Vibrational levels v = 0 to 3 of ²⁰⁹Bi²H⁻

The ²Π state of ²⁰⁹Bi²H⁻, not rotating and with electron spin ignored, is modelled in cm⁻¹ on the whole line by

H = −16.56 d²/dx² + V, V = 20480y² − 100y³ + 1200y⁴ − 400y⁵, y = 1 − e⁻ˣ < 1.

Here x = 1.4(r − 1.834) for a bond length r in Å, and the reduced mass 1.9949 u gives the kinetic coefficient K = 16.56. V was fitted to CCSD(T)/def2-TZVPPD energies from 1.49 to 2.53 Å (rms error 10 cm⁻¹ about its unrounded minimum) and made to keep a single well outside that range; the rounded numbers define H.

Enclose the eigenvalues E₀ < … < E₃. Could a single Morse curve have these 4 levels? All claims are about this model, not about experiment.

Bounds, including derived ones and any figure marked "at least", are rounded outwards (lower ones down, upper ones up). Unless stated otherwise, widths and differences come from the printed numbers.

A lower bound on E₃ from a trial function needs one on E₄ first. The Morse curve M = 20700y² − 16 lies under V, since V − M ≈ 16 − 220y² − 100y³ + 1200y⁴ − 400y⁵ is never negative for y ≤ 1 (Sturm's theorem). Its levels, 1170.969(v + ½) − 16.56(v + ½)² − 16, are lower bounds by the min–max principle: E₀ ≥ 565.3, E₁ ≥ 1703.1, E₂ ≥ 2807.9, E₃ ≥ 3879.5 and E₄ ≥ 4918.0.

As trial functions take φ_v = exp(−(34.85 − v)x − 35.37e⁻ˣ) L_v^(69.7 − 2v)(70.74e⁻ˣ), with L a Laguerre polynomial. They are the eigenfunctions of a Morse curve close to 20717(y − 0.000565)², and their mean energies ε and variances σ² are rational. Kato's inequalities, ε − σ²/(β − ε) ≤ E_v ≤ ε + σ²/(ε − α) for E_(v−1) ≤ α < ε < β ≤ E_(v+1), pass each level's best bound so far to its neighbour. Going down, the first step is 3888.8511 − 97.22/(4918.0 − 3888.8511) for E₃. Going up from E₀ ≤ 578.935, the first step is 1713.0866 + 21.14/1134.1516 for E₁.

v | ε | σ² | lower | upper
0 | 578.9340 | 12.73 | 578.922 | 578.935
1 | 1713.0866 | 21.14 | 1713.067 | 1713.106
2 | 2816.4549 | 44.18 | 2816.413 | 2816.495
3 | 3888.8511 | 97.22 | 3888.756 | 3888.942

Lehmann's method uses all functions at once: if (H − λ)(H − 4918.0) is negative on a j-dimensional space, at least j levels lie between λ and 4918.0, and as at most 4 lie below that, E_(4−j) > λ. Take exp(−(31.85 + k)x − 35.37e⁻ˣ) for k = 0, …, N − 1, which span φ₀ to φ₃ at N = 4. With Ritz values from above, the widths, in parts per million of the fundamental (1134 cm⁻¹), are as follows. The first row is the table above, and the others are taken before rounding. Only the first row's time includes optimizing the exponents.

functions | E₀ | E₁ | E₂ | E₃ | time
one each | 11 | 34 | 72 | 160 | 400 ms
N = 4 | 0.43 | 3.3 | 15 | 77 | 7 ms
N = 8 | <0.001 | <0.001 | 0.0046 | 0.97 | 8 ms
N = 12 | <0.001 | <0.001 | <0.001 | <0.001 | 10 ms

Combining the same 4 functions divides the width by 26 for E₀, and by 2.1 for E₃. To these digits no ε falls below its level, though only that of φ₀ is an upper bound in general. The best of these enclosures for ²⁰⁹Bi²H⁻, rounded outwards, are:

v | E_v | E_v − 2E_(v−1) + E_(v−2)
0 | [578.9281, 578.9282] | –
1 | [1713.0825, 1713.0826] | –
2 | [2816.4523, 2816.4524] | [−30.7848, −30.7844]
3 | [3888.8361, 3888.8362] | [−30.9862, −30.9858]

A Morse spectrum has equal second differences, so these levels are not one. Extrapolating it from the lowest three gives 3E₂ − 3E₁ + E₀ for v = 3. That lies in [3889.0372, 3889.0379], and is too high by at least 0.20 cm⁻¹.

Gaps and ratios use the printed bounds unless stated. Intermediate decimals and uncertified values are each rounded from full precision.